Six electrons in a two-dimensional parabolic dot

N = 6 electrons have H = Σ½(pᵢ² + rᵢ²) + ΣV(rᵢⱼ) on ℝ², in oscillator units, with V = 1/r for each of 15 pair distances r. The ratio of the oscillator length to the effective Bohr radius is thus 1. E is the ground-state energy.

Bounds are rounded outwards (lower ones down, upper ones up), and the constants in the Onsager bound in the safe direction. Gaps come from the printed numbers.

Filling shells gives 2 × 1 + 4 × 2 = 10 for V = 0, of which 9 is internal. Keeping fractions x of the internal kinetic energy and y of the trap leaves 9√(xy).

Tangent: convexity in r² gives 1/r ≥ 3/(2 × 2.25) − r²/(2 × 2.25³). Over 15 pairs that uses 6 × 1/2.25³ = 0.52675 of the trap, so E ≥ 1 + 9√0.47325 + 22.5/2.25, at least 17.19.

Pairs: give them 0.7 of the kinetic energy and 0.87 of the trap, as 1.4p²/6 + 0.87r²/12 + 1/r each. Its levels are certified to be at least 1.0085 if even and 1.0785 if odd, and the Young diagram [2³] allows the most even pairs, (15 − 3)/2 = 6. So E ≥ 1 + 9√(0.3 × 0.13) + 6 × 1.0085 + 9 × 1.0785 ≥ 18.53. Giving them everything, as Hall and Post do, yields 18.57, which is better.

Onsager: centre a countercharge 6 on the centre of mass, ρ = 0, with surface density ∝ √(3.15² − ρ²). In the plane its potential is at least 4.5π(1 − ρ²/19.845)/3.15, and its self-energy is 10.8π/3.15. Spreading each electron on a sphere of radius 3.15/√18 costs at most √18/3.15. As field energy is positive, ΣV + 0.45231 × ½Σρᵢ² ≥ 1 × (16.156 − 8.082) up to rounding, so E ≥ 1 + 9√0.54769 + 8.074, at least 15.73.

From above, take the closed-shell determinant at internal frequency Ω. By relative quanta q, with 1/r in units of √(πΩ/2):
q | pairs | ⟨1/r⟩ | product
0 | 9/2 | 1 | 4.500
1 | 9 | 1/2 | 4.500
2 | 3/2 | 1/2 | 0.750
The sum is 9.750, so the energy is 1 + 4.5(Ω + 1/Ω) + 12.220√Ω, and Ω = 0.6 gives E ≤ 20.67.

Relative to the shift 20.67 − 10, the gaps are 33% for the tangent, 20% for pairs and 46% for Onsager, so 18.57 ≤ E ≤ 20.67.

For other N:
N | free | tangent point | tangent bound | radius | Onsager | Ω | upper
3 | 4 | 1.95 | 5.62 | 3.1 | 4.82 | 0.68 | 6.56
5 | 8 | 2.2 | 12.91 | 3.15 | 11.59 | 0.63 | 15.36
7 | 13 | 2.4 | 22.55 | 3.3 | 21.09 | 0.6 | 27.16
12 | 28 | 2.75 | 54.56 | 3.65 | 54.51 | 0.55 | 66.92